The magnetization curve of the spin-(1, ½) Heisenberg asymmetric sawtooth chain

Each cell n ∈ ℤ has spins aₙ and bₙ of lengths 1 and ½ (ħ = 1), and

H = H₀ − h Sᶻ_total, with H₀ = Σₙ [aₙ·bₙ + 0.25 bₙ·aₙ₊₁ + 0.5 aₙ·aₙ₊₁].

Bound M, the ground state's Sᶻ per cell, for h ≥ 0.

Bounds on energies, M and h are rounded outwards (lower ones down, upper ones up). Widths come from the printed bounds.

Let e(h) be the ground-state energy per cell. At h = 1.75, the translates of

K = 0.18 a₁·b₁ + 0.82 a₂·b₂ − 0.04 b₁·a₂ + 0.29 b₂·a₃ + 0.26 a₁·a₂ + 0.24 a₂·a₃ − 0.38 aᶻ₁ − 1.11 aᶻ₂ − 0.26 aᶻ₃ − 0.34 bᶻ₁ − 1.41 bᶻ₂

add up to H. The lowest sectors of K begin at −1.920 for total Sᶻ = 0 (26 states), −1.997 for 1 (22), −2.001 for 2 (13) and −1.929 for 3 (5). So e(1.75) ≥ −2.001.

Below, L ≤ e comes in the same way from clusters of up to nine spins, with optimized weights. These are separate certificates, which are not printed, and L(1.75) = −1.954 improves on the bound from K. A matrix-product state with ⟨H₀⟩ ≤ ε and magnetization m (both rounded safely) gives e ≤ U = ε − hm, rounded up. Reversing all spins shows that M ≥ 0 for h > 0. A ground state at h is a trial state at h′, so (h′ − h)M ≤ U(h) − L(h′), and the best h′ on each side gives the last column. A cluster certificate proves M = 1.5 for h > 2.806.

h | ε | m | U | L | proved M
0 | −1.3772 | 0 | −1.3772 | −1.398 | within ±0.100
0.25 | −1.3708 | 0.049 | −1.383 | −1.405 | 0 to 0.17
0.5 | −1.345 | 0.1166 | −1.4033 | −1.427 | 0.01 to 0.26
0.75 | −1.2834 | 0.2139 | −1.4438 | −1.468 | 0.07 to 0.37
1 | −1.1649 | 0.3485 | −1.5134 | −1.535 | 0.18 to 0.51
1.25 | −0.9966 | 0.5 | −1.6216 | −1.64 | 0.34 to 0.64
1.5 | −0.8181 | 0.6262 | −1.7574 | −1.78 | 0.46 to 0.79
1.75 | −0.5638 | 0.7829 | −1.9338 | −1.954 | 0.61 to 0.94
2 | −0.2857 | 0.9312 | −2.1481 | −2.167 | 0.77 to 1.08
2.25 | 0.0133 | 1.072 | −2.3987 | −2.416 | 0.92 to 1.18
2.5 | 0.3313 | 1.2059 | −2.6834 | −2.6934 | 1.06 to 1.32
2.75 | 0.7878 | 1.379 | −3.0044 | −3.0114 | 1.24 to 1.49
3 | 1.125 | 1.5 | −3.375 | −3.375 | 1.5

The trial magnetization rises at every step of this grid until it saturates.

At h = 1.5, the rows 1.25 and 1.75 give (−1.64 + 1.7574)/0.25 ≤ M ≤ (−1.7574 + 1.954)/0.25. That interval depends on the cluster (a run of sites in the order a₁, b₁, a₂, …) as follows. The row a₁…a₃ beats the −2.001 of K on the same cluster, because K has simple weights in place of the optimal ones.

best of up to three clusters of each length, by the sum of both L | L(1.25) | L(1.75) | M(1.5) | width, as a part of saturation | time
a₁b₁a₂ | −1.849 | −2.073 | 0 to 1.27 | 85% | 0.05 s
a₁…b₂ | −1.805 | −2.055 | 0 to 1.20 | 80% | 0.06 s
a₁…a₃ | −1.682 | −2 | 0.30 to 0.98 | 45% | 0.1 s
a₁…b₃ | −1.679 | −1.989 | 0.31 to 0.93 | 41% | 0.1 s
a₁…a₄ | −1.653 | −1.966 | 0.41 to 0.84 | 29% | 0.9 s
a₁…b₄ | −1.652 | −1.966 | 0.42 to 0.84 | 28% | 2 s
first table (up to 9 spins) | −1.64 | −1.954 | 0.46 to 0.79 | 22% | 6 s

The rounded table can't prove an exactly flat plateau, but it limits how wide one can be. A state of magnetization M has ⟨H₀⟩ ≥ L + hM for every row of the first table. To be a ground state it must lie at or below every trial energy, which is possible only between the fields listed here for chosen values of M.

M | ⟨H₀⟩ ≥ | lowest h | highest h
0 | −1.398 | 0 | (−1.345 + 1.398)/0.1166 ≤ 0.46
1/2 | −1.015 | (−1.015 + 1.1649)/(0.5 − 0.3485) ≥ 0.98 | (−0.8181 + 1.015)/(0.6262 − 0.5) ≤ 1.57
1 | −0.166 | (−0.166 + 0.5638)/(1 − 0.7829) ≥ 1.83 | (0.3313 + 0.166)/(1.2059 − 1) ≤ 2.42